Bottom of the lowest band, from local energies, in a rectangular lattice with plane group p2mm

A particle in the infinite continuum has H = −∇² + V, where

V = 0.2 C₁ − 0.2 C₂ − 0.1 C₃
C₁ = cos x
C₂ = cos x cos y
C₃ = cos 2x

The coordinates are the phases bᵢ·r of the cell's reciprocal basis, so ∇² = ∂x² + 1.5∂y², with energies in units of ħ²b₁²/2m. Reciprocal vectors G = (h, j) have integer entries, and |G|² = h² + 1.5j². Bound the least energy E₀, which is measured from V's mean.

Bounds are rounded outwards (lower ones down, upper ones up). Percentages come from the printed numbers.

Term by term, V ≥ v = −(0.2×1 + 0.2×1 + 0.1×1) = −0.5. To improve on E₀ ≥ −0.5, write H = (∇ + ∇S)†·(∇ + ∇S) + ε, with S real and periodic. Here ε = V + ∇²S − |∇S|² is the local energy of exp(−S). The first term is nonnegative and annihilates exp(−S), so min ε ≤ E₀ ≤ max ε (Barta).

Build S from C₁, C₂ and C₃. Each symmetrized wave C below has −∇²C = tC, so its coefficient in ∇Cᵢ·∇Cⱼ is that in CᵢCⱼ times (tᵢ + tⱼ − t)/2.

wave | t | size at most
C₁ | 1 | 1
C₂ | 2.5 | 1
C₃ | 4 | 1
C₄ = cos y | 1.5 | 1
C₅ = cos 2x cos y | 5.5 | 1
C₆ = cos 2y | 6 | 1
C₇ = cos 3x | 9 | 1
C₈ = cos 2x cos 2y | 10 | 1
C₉ = cos 3x cos y | 10.5 | 1
C₁₀ = cos 4x | 16 | 1

C₁² = 1/2 + (1/2) C₃, so |∇C₁|² = 1/2 − (1/2) C₃
C₁C₂ = (1/2) C₄ + (1/2) C₅, so ∇C₁·∇C₂ = (1/2) C₄ − (1/2) C₅
C₁C₃ = (1/2) C₁ + (1/2) C₇, so ∇C₁·∇C₃ = C₁ − C₇
C₂² = 1/4 + (1/4) C₃ + (1/4) C₆ + (1/4) C₈, so |∇C₂|² = 5/8 + (1/8) C₃ − (1/8) C₆ − (5/8) C₈
C₂C₃ = (1/2) C₂ + (1/2) C₉, so ∇C₂·∇C₃ = C₂ − C₉
C₃² = 1/2 + (1/2) C₁₀, so |∇C₃|² = 2 − 2 C₁₀

For S = s₁C₁ + s₂C₂ + s₃C₃, ε has mean −0.5 s₁² − 0.625 s₂² − 2 s₃², and its terms include C₁ times 0.2 − s₁ − 2 s₁s₃, C₂ times −0.2 − 2.5 s₂ − 2 s₂s₃ and C₃ times −0.1 − 4 s₃ + 0.5 s₁² − 0.125 s₂².

The coefficients 0.2, −0.08 and −0.025 would make ∇²S cancel V. Tuned for a term-by-term estimate, S = 0.21 C₁ − 0.081 C₂ − 0.02 C₃ gives
ε = −0.026950625 − 0.0016 C₁ − 0.00074 C₂ + 0.001229875 C₃ + 0.01701 C₄ − 0.01701 C₅ + 0.000820125 C₆ − 0.0084 C₇ + 0.004100625 C₈ + 0.00324 C₉ + 0.0008 C₁₀.
The waves add up to at most 0.05496 in size, so E₀ ≥ −0.0820.

Tuned for the true minimum, S = 0.2 C₁ − 0.083 C₂ − 0.015 C₃ gives
ε = −0.024755625 + 0.006 C₁ + 0.00501 C₂ − 0.020861125 C₃ + 0.0166 C₄ − 0.0166 C₅ + 0.000861125 C₆ − 0.006 C₇ + 0.004305625 C₈ + 0.00249 C₉ + 0.00045 C₁₀.
At (0, π/2), ε ≈ −0.0503, and subdivision proves −0.0517 ≤ ε ≤ 0.028 everywhere.

Since min ε is concave in S, it can be maximized numerically, and then proved by subdivision. The listed waves join S in order of their terms' sizes in the last ε above. The shortfall is measured from the upper end of −0.02678123 ≤ E₀ ≤ −0.02678122, which Ritz's method and a Schur complement give in 494 fully symmetric functions (the ground state is positive, so it has that symmetry).

waves in S | rounded coefficients of C₁, C₂, C₃ | E₀ ≥ | relative shortfall | time
C₁, C₂ and C₃ | 0.20, −0.083, −0.015 | −0.0506 | 89% | 20 ms
+ C₄, C₅ | 0.21, −0.079, −0.019 | −0.0366 | 37% | 23 ms
+ C₇, C₈, C₉ | 0.21, −0.081, −0.020 | −0.0286 | 6.8% | 46 ms
+ C₆, C₁₀ | 0.21, −0.081, −0.020 | −0.0282 | 5.3% | 46 ms
+ 10 more from the previous row's ε | 0.21, −0.081, −0.020 | −0.026802 | 0.078% | 0.1 s
+ 20 more from the previous row's ε | 0.21, −0.081, −0.020 | −0.02678130 | 0.00030% | 0.1 s

The dual of the first row minimizes the energy over densities subject only to the uncertainty relation ⟨−∇²⟩ ≥ (1/4) ⟨C₁⟩²/⟨1/2 − (1/2) C₃⟩ and those for other mixtures of C₁, C₂ and C₃. These means are uncertified:

mean of | relaxed density | ground state
C₁ | −0.27 | −0.21
C₂ | 0.14 | 0.04
C₃ | 0.14 | 0.04
−∇² | 0.046 | 0.028

Second-order perturbation theory gives −0.2²×(1/2)/1 − 0.2²×(1/4)/2.5 − 0.1²×(1/2)/4 ≈ −0.02525, which is provably too high, by about 5.7% of |E₀|.